A particle in a wavy disc with the harmonics 3 and 4

A hard wall follows (1.25ρ cos t, ρ sin t), with ρ = 1 + 0.1 cos 3t + 0.1 cos 4t. Bound the lowest eigenvalue λ of the continuum −∇² inside.

Bounds, including those on the sums u and v, are rounded outwards (lower ones down, upper ones up). Percentages come from the printed bounds.

The area is 1.2625π, so Faber–Krahn gives λ ≥ 4.580. In polar coordinates, these two sums solve −∇²ψ = k²ψ exactly, for k = 2.16 and 2.31:

u = J₀(2.16r) − 0.08 J₁(2.16r) cos θ + 0.19 J₂(2.16r) cos 2θ + 0.59 J₃(2.16r) cos 3θ + 1.8 J₄(2.16r) cos 4θ
v = J₀(2.31r) − 0.25 J₁(2.31r) cos θ + 0.09 J₂(2.31r) cos 2θ + 0.33 J₃(2.31r) cos 3θ + 1.2 J₄(2.31r) cos 4θ

Along the part of the wall that symmetry doesn't repeat, with each term rounded to three decimals and left out if that gives zero:

t | r, θ | u on the wall | v on the wall
0° | 1.500, 0.0° | −0.330 − 0.020 + 0.092 + 0.206 + 0.298 = 0.246 | −0.375 − 0.038 + 0.042 + 0.126 + 0.239 = −0.006
15° | 1.384, 12.1° | −0.256 − 0.027 + 0.084 + 0.146 + 0.156 = 0.103 | −0.319 − 0.064 + 0.040 + 0.091 + 0.127 = −0.125
30° | 1.133, 24.8° | −0.022 − 0.037 + 0.054 + 0.033 − 0.020 = 0.008 | −0.105 − 0.106 + 0.027 + 0.021 − 0.016 = −0.179
45° | 0.939, 38.7° | 0.208 − 0.036 + 0.015 − 0.034 − 0.058 = 0.095 | 0.128 − 0.109 + 0.008 − 0.023 − 0.049 = −0.045
60° | 0.908, 54.2° | 0.247 − 0.027 − 0.021 − 0.069 − 0.046 = 0.084 | 0.168 − 0.083 − 0.011 − 0.046 − 0.039 = −0.011
75° | 0.998, 71.5° | 0.136 − 0.014 − 0.059 − 0.075 + 0.022 = 0.010 | 0.053 − 0.043 − 0.030 − 0.049 + 0.018 = −0.051
90° | 1.100, 90.0° | 0.015 − 0.081 + 0.112 = 0.046 | −0.069 − 0.041 + 0.093 = −0.017
105° | 1.142, 108.5° | −0.031 + 0.013 − 0.067 + 0.102 + 0.035 = 0.052 | −0.114 + 0.037 − 0.033 + 0.066 + 0.029 = −0.015
120° | 1.121, 125.8° | −0.009 + 0.024 − 0.026 + 0.114 − 0.096 = 0.007 | −0.092 + 0.069 − 0.013 + 0.074 − 0.080 = −0.042
135° | 1.099, 141.3° | 0.016 + 0.033 + 0.018 + 0.050 − 0.101 = 0.016 | −0.067 + 0.095 + 0.009 + 0.032 − 0.084 = −0.015
150° | 1.133, 155.2° | −0.022 + 0.037 + 0.054 − 0.033 − 0.020 = 0.016 | −0.105 + 0.106 + 0.027 − 0.021 − 0.016 = −0.009
165° | 1.209, 167.9° | −0.102 + 0.037 + 0.080 − 0.113 + 0.102 = 0.004 | −0.182 + 0.101 + 0.039 − 0.072 + 0.084 = −0.030
180° | 1.250, 180.0° | −0.142 + 0.035 + 0.089 − 0.150 + 0.171 = 0.003 | −0.220 + 0.095 + 0.043 − 0.095 + 0.141 = −0.036

A fine grid with a bound on the second derivative proves u ≥ 0.0021 and v ≤ −0.0038 on the whole wall. As v(0) = 1, a nodal domain of v lies inside, so λ ≤ 2.31² = 5.3361. If u were negative somewhere inside, that nodal domain would have the level 2.16², and so by Faber–Krahn an area of at least 1.239π. For r ≤ 0.2, |Jₘ(x)| ≤ (x/2)ᵐ/m! gives u ≥ J₀(0.432) − 0.023 > 0. The remaining area 1.2225π is too small. So u is positive, and by Barta λ ≥ 2.16² = 4.6656. Linear programs for the coefficients, which must leave a margin for the gaps in the grid, give:

highest order | lower | upper | gap/upper | time
0 | 2.57 | 7.14 | 64% | 0.1 s
1 | 3.03 | 5.87 | 48% | 0.2 s
2 | 3.65 | 5.86 | 38% | 0.3 s
4 | 4.70 | 5.30 | 11% | 0.4 s
7 | 4.80 | 5.18 | 7.3% | 0.6 s
11 | 4.91 | 5.06 | 3.0% | 0.8 s
17 | 4.947 | 5.024 | 1.5% | 1.3 s

The best lower bound, 4.947, beats Faber–Krahn by 8.0%.